Ground-state positivity for the transverse-field Ising model on a graph of five sites and five bonds

Each site has a spin ½ with Pauli matrices X, Y, Z, and a string is a product of these. Without a trial state, bound ⟨O⟩ from below in every ground state, for
  (a) H = Z₁Z₂ − 2Z₁Z₃ − 2Z₂Z₃ − 2Z₃Z₄ + Z₄Z₅ − 2X₁ − 2X₂ − 4X₃ − 2X₄ − X₅
    O = X₄
  (b) H = −4Z₁Z₂ − 2Z₁Z₃ − 2Z₂Z₃ − 2Z₃Z₄ − 4Z₄Z₅ − X₁ − X₂ − X₃ − 4X₄ − 5X₅
    O = Z₁Z₂
  (c) H = 3Z₁Z₂ + Z₁Z₃ + Z₂Z₃ + Z₃Z₄ + Z₄Z₅ − 4X₁ − 4X₂ − 5X₃ − X₄ − 4X₅
    O = −Z₁Z₂
  (d) H = Z₁Z₂ − Z₁Z₃ − 3Z₂Z₃ − Z₃Z₄ + Z₄Z₅ − 3X₁ − 2X₂ − 3X₃ − 2X₄ − 3X₅
    O = X₅

Lower bounds are rounded down. Percentages come from the rounded numbers as printed.

(a) No operator A can lower a ground state's energy E₀, so ⟨A†[H, A]⟩ = ⟨A†(H − E₀)A⟩ ≥ 0. Write Re for the Hermitian part. Squares have nonnegative means in any state. Take
  A₁ = 7Z₄ − 4iY₄
    [H, A₁] = 16Z₃X₄ − 8X₄Z₅ + 28iY₄ − 16Z₄
    Re(A₁†[H, A₁]) = −224 + 64Z₃Z₄ − 32Z₄Z₅ + 260X₄
  A₂ = 8 − 5X₄ − 4Z₃Z₄ + 2Z₄Z₅
    A₂² = 109 − 80X₄ − 64Z₃Z₄ + 32Z₄Z₅ − 16Z₃Z₅
Let W = Re(A₁†[H, A₁]) + A₂², and compare it with O term by term:
operator | coefficient in W | in 180·O
X₄ | 260 − 80 = 180 | 180
Z₃Z₄ | 64 − 64 = 0 | 0
Z₄Z₅ | −32 + 32 = 0 | 0
Z₃Z₅ | −16 | 0
1 | −224 + 109 = −115 | 0
So 180·O = W + 115 + 16Z₃Z₅. As ⟨W⟩ ≥ 0 and no string's mean exceeds 1 in size, ⟨O⟩ ≥ (115 − 16)/180 = 0.55.

Numerically (uncertified) the mean is 0.874, of which the bound proves 63%.

(b) A commutator with H has mean 0 in any eigenstate. Take
  A₁ = 4X₁ + 3iY₁Z₂ + iY₁Z₃
    [H, A₁] = −32iY₁Z₂ − 28X₁ − 20X₁Z₂Z₃ − 16iY₁Z₃ + 6Z₁Z₂ + 2Z₁Z₃ − 6Y₁Y₂ − 2Y₁Y₃
    Re(A₁†[H, A₁]) = −224 + 232Z₁Z₂ − 160Z₂Z₃ + 152Z₁Z₃ + 20X₁ + 18X₂ + 2X₃ + 12X₁Z₂Z₃
  A₂ = 4X₂ + 3iZ₁Y₂ + iY₂Z₃
    [H, A₂] = −32iZ₁Y₂ − 28X₂ − 20Z₁X₂Z₃ − 16iY₂Z₃ − 6Y₁Y₂ + 6Z₁Z₂ + 2Z₂Z₃ − 2Y₂Y₃
    Re(A₂†[H, A₂]) = −224 + 232Z₁Z₂ − 160Z₁Z₃ + 152Z₂Z₃ + 18X₁ + 20X₂ + 2X₃ + 12Z₁X₂Z₃
  i[H, Y₁Z₂]/2 = −4X₁ − 2X₁Z₂Z₃ + Z₁Z₂ − Y₁Y₂, whose mean is 0
  i[H, Z₁Y₂]/2 = −4X₂ − 2Z₁X₂Z₃ − Y₁Y₂ + Z₁Z₂, whose mean is 0
Let W = 2Re(A₁†[H, A₁]) + 2Re(A₂†[H, A₂]) + 13(i[H, Y₁Z₂]/2) + 19(i[H, Z₁Y₂]/2):
operator | in W | in 960·O
Z₁Z₂ | 2·232 + 2·232 + 13 + 19 = 960 | 960
Z₂Z₃ | 2·(−160) + 2·152 = −16 | 0
Z₁Z₃ | 2·152 + 2·(−160) = −16 | 0
X₁ | 2·20 + 2·18 + 13·(−4) = 24 | 0
X₂ | 2·18 + 2·20 + 19·(−4) = 0 | 0
X₃ | 2·2 + 2·2 = 8 | 0
X₁Z₂Z₃ | 2·12 + 13·(−2) = −2 | 0
Z₁X₂Z₃ | 2·12 + 19·(−2) = −14 | 0
Y₁Y₂ | 13·(−1) + 19·(−1) = −32 | 0
1 | 2·(−224) + 2·(−224) = −896 | 0
So 960·O = W + 896 + 16Z₂Z₃ + 16Z₁Z₃ − 24X₁ − 8X₃ + 2X₁Z₂Z₃ + 14Z₁X₂Z₃ + 32Y₁Y₂. Thus ⟨O⟩ ≥ (896 − 16 − 16 − 24 − 8 − 2 − 14 − 32)/960 = 49/60 ≥ 0.8166.

Numerically the mean is 0.963, of which the bound proves 85%.

(c) Take
  A₁ = 8Y₂ + 3iZ₁X₂ + 8iZ₂
    [H, A₁] = −48iZ₁X₂ − 82Y₂ − 6Z₁Y₂Z₃ − 16iX₂Z₃ − 24Y₁X₂ − 64iZ₂
    Re(A₁†[H, A₁]) = −1312 − 630Z₁Z₂ − 96Z₁Z₃ − 146Z₂Z₃ + 48Z₁X₂Z₃ + 72X₁ + 1168X₂ − 192Y₁Y₂
  A₂ = 6 + 4Z₁Z₃ − 5X₁ + 2iZ₁Y₂
    A₂†A₂ = 81 + 48Z₁Z₃ − 60X₁ − 20Y₁Y₂
  A₃ = 6Z₁Z₂ + Z₁Z₃ + X₂ − 6iZ₁Y₂
    A₃†A₃ = 74 + 12Z₂Z₃ − 72X₂ + 2Z₁X₂Z₃ + 12Z₁Z₂
  i[H, Y₁Z₂]/2 = 3X₁ + X₁Z₂Z₃ + 4Z₁Z₂ − 4Y₁Y₂, whose mean is 0
  i[H, Z₁Y₂]/2 = 3X₂ + Z₁X₂Z₃ − 4Y₁Y₂ + 4Z₁Z₂, whose mean is 0
Let W = Re(A₁†[H, A₁]) + 2A₂†A₂ + 12A₃†A₃ + 16(i[H, Y₁Z₂]/2) − 74(i[H, Z₁Y₂]/2):
operator | in W | in 718·O
Z₁Z₂ | −630 + 12·12 + 16·4 − 74·4 = −718 | −718
Z₁Z₃ | −96 + 2·48 = 0 | 0
Z₂Z₃ | −146 + 12·12 = −2 | 0
Z₁X₂Z₃ | 48 + 12·2 − 74 = −2 | 0
X₁ | 72 + 2·(−60) + 16·3 = 0 | 0
X₂ | 1168 + 12·(−72) − 74·3 = 82 | 0
Y₁Y₂ | −192 + 2·(−20) + 16·(−4) − 74·(−4) = 0 | 0
X₁Z₂Z₃ | 16 | 0
1 | −1312 + 2·81 + 12·74 = −262 | 0
So 718·O = W + 262 + 2Z₂Z₃ + 2Z₁X₂Z₃ − 82X₂ − 16X₁Z₂Z₃. Thus ⟨O⟩ ≥ (262 − 2 − 2 − 82 − 16)/718 = 80/359 ≥ 0.2228.

Numerically the mean is 0.337, of which the bound proves 66%.

(d) Take
  A₁ = 7Z₅ − 6iY₅ − Z₄
    [H, A₁] = −12Z₄X₅ − 36Z₅ − 4iY₄ + 42iY₅
    Re(A₁†[H, A₁]) = −504 − 36Z₄Z₅ + 4X₄ + 522X₅ + 24Y₄Y₅
  i[H, Z₄Y₅]/2 = X₅ − 2Y₄Y₅ + 3Z₄Z₅, whose mean is 0
Let W = Re(A₁†[H, A₁]) + 12(i[H, Z₄Y₅]/2):
operator | in W | in 534·O
X₅ | 522 + 12 = 534 | 534
Z₄Z₅ | −36 + 12·3 = 0 | 0
X₄ | 4 | 0
Y₄Y₅ | 24 + 12·(−2) = 0 | 0
1 | −504 | 0
So 534·O = W + 504 − 4X₄. Thus ⟨O⟩ ≥ (504 − 4)/534 = 250/267 ≥ 0.9363.

Numerically the mean is 0.980, of which the bound proves 96%.